Freezing one spin at a time: a lower bound for a C₁₄H₁₄ dianion with one hexagon in the Hubbard model

The neutral parent is C₁₄H₁₄, with the SMILES C=CC(C=C)=CC=Cc1ccccc1. Its 14 carbons, numbered in that order, have one π orbital each, and the 14 bonds are 1–2–3–4–5, 6–7–…–14, 3–6 and 9–14. The Hamiltonian is H = −Σ tᵢⱼhᵢⱼ + U Σ nᵢ↑nᵢ↓, where hᵢⱼ = Σσ (c†ᵢσ cⱼσ + h.c.) hops along a bond. The hopping tᵢⱼ is 1.1 on 1–2, 3–6, 4–5 and 7–8, 0.9 on 2–3, 3–4, 6–7 and 8–9, and 1 on the other bonds, with U = 2.

We bound E₀, the lowest energy of this finite lattice model with 16 π electrons, from below using only 14×14 matrices.

Bounds are rounded outwards (lower ones down, upper ones up), unless marked “about”. Gaps and percentages come from the printed numbers.

The Hückel levels are ±2.147, ±1.977, ±1.478, ±1.100, ±1, ±0.993 and ±0.427, so 16 free electrons close a shell below a gap of 0.566. Minimizing the one-body part and the interaction separately gives about −13.39. From above, the best determinant found gives −8.185 and a matrix-product state of bond dimension 200 gives E₀ ≤ −9.081, a correlation energy of 0.896.

Every multiplet has a state with eight electrons of each spin. Write H = H↑ + H↓, where H↑ has the up spins' one-body terms and half of the interaction. The down electrons don't move in H↑ (a Falicov–Kimball model), so its minimum is found by freezing them on eight atoms, raising those by 1, and filling the lowest eight levels. H↓ has the same minimum. There are 3,003 patterns, in 1,127 symmetry classes, and all were bounded in interval arithmetic in 0.08 s. These are the lowest eight and the highest two. A bond is cut if just one of its ends holds a frozen electron.

frozen on | equivalent patterns | bonds cut | moving electrons there | energy ≥
{2, 4, 7, 9, 10, 11, 12, 13} | 2 | 9 | 3.42 | −4.8930
{2, 4, 7, 9, 10, 11, 13, 14} | 1 | 9 | 3.42 | −4.8872
{2, 4, 7, 9, 10, 11, 12, 14} | 2 | 9 | 3.43 | −4.8689
{2, 3, 4, 7, 9, 11, 12, 13} | 1 | 10 | 3.42 | −4.8468
{2, 4, 7, 10, 11, 12, 13, 14} | 1 | 8 | 3.46 | −4.8450
{2, 3, 4, 7, 9, 10, 11, 13} | 2 | 10 | 3.43 | −4.8431
{1, 2, 4, 7, 9, 11, 12, 13} | 2 | 10 | 3.46 | −4.8278
{1, 2, 4, 7, 9, 10, 11, 13} | 4 | 10 | 3.47 | −4.8238
{1, 3, 5, 6, 7, 8, 11, 12} | 2 | 7 | 3.91 | −4.2910
{1, 2, 3, 4, 5, 6, 7, 8} | 1 | 1 | not unique | −4.1905

With {2, 4, 7, 9, 10, 11, 12, 13} frozen, the filled levels are −1.741, −1.453, −0.904, −0.708, −0.498, −0.312, 0.107 and 0.617, and the next is 1.673. Before rounding, the filled levels add up to the table's first energy, so E₀ ≥ 2×(−4.8930) = −9.7860. That closes 84% of the distance from −13.39 to the upper bound and leaves 79% of the correlation energy.

Nothing yet makes the frozen and the moving electrons share one density, as the two spins do at Sᶻ = 0 in any multiplet. Adding Σ wᵢ(nᵢ↑ − nᵢ↓) to H↑ and subtracting it from H↓ leaves H unchanged, and keeps the halves mirror images. A moving electron now pays wᵢ and a frozen one −wᵢ. The table gives mean densities per spin and atom for the pattern above, each rounded on its own, and tuned values of w, with w₁ = 0.

equivalent atoms | frozen | moving | trial state | w
1, 5 | 0 | 0.78 | 0.59 | 0
2, 4 | 1 | 0.35 | 0.55 | −0.07
3 | 0 | 0.74 | 0.63 | −0.03
6 | 0 | 0.79 | 0.61 | 0.01
7 | 1 | 0.37 | 0.59 | −0.02
8 | 0 | 0.77 | 0.63 | −0.01
9 | 1 | 0.42 | 0.55 | −0.08
10, 14 | 1/2 | 0.61 | 0.55 | −0.05
11, 13 | 1 | 0.44 | 0.53 | −0.07
12 | 1 | 0.52 | 0.57 | −0.03

lowest patterns now | bonds cut | filled levels' sum ≥ | Σw over the pattern | energy ≥
{2, 4, 7, 9, 10, 11, 12, 14} | 9 | −5.1298 | −0.44 | −4.6898
{1, 2, 4, 7, 9, 10, 12, 14} | 10 | −5.0588 | −0.37 | −4.6888
{1, 2, 5, 6, 9, 11, 12, 13} | 9 | −4.9968 | −0.31 | −4.6868
{1, 2, 3, 5, 6, 8, 10, 13} | 9 | −4.9063 | −0.22 | −4.6863
{2, 4, 7, 9, 10, 11, 12, 13} | 9 | −5.1452 | −0.46 | −4.6852
{1, 2, 4, 6, 9, 11, 12, 13} | 10 | −5.0642 | −0.38 | −4.6842

So E₀ ≥ 2×(−4.6898) = −9.3796, and the gap shrinks by 58%, to 33% of the correlation energy. For other U and electron numbers N the same steps give:

U | N | a lowest pattern at w = 0 | bonds cut | E₀ ≥ | with tuned w | E₀ ≤ (determinant)
−4 | 16 | {1, 3, 5, 6, 8, 10, 12, 14} | 13 | −41.041 | −40.677 | −38.160
0.5 | 16 | {2, 4, 7, 9, 10, 11, 13, 14} | 9 | −15.330 | −15.173 | −15.083
4 | 16 | {2, 4, 7, 9, 10, 11, 12, 13} | 9 | −3.528 | −3.113 | −0.220
8 | 16 | {2, 3, 4, 6, 9, 11, 12, 13} | 8 | 6.669 | 7.095 | 10.491
16 | 16 | {2, 3, 4, 6, 8, 9, 10, 14} | 6 | 23.992 | 24.455 | 27.576
2 | 14 | {1, 3, 5, 7, 9, 11, 13} | 14 | −12.800 | −12.800 | −11.249
2 | 18 | {3, 7, 8, 9, 10, 11, 12, 13, 14} | 4 | −5.673 | −5.315 | −4.035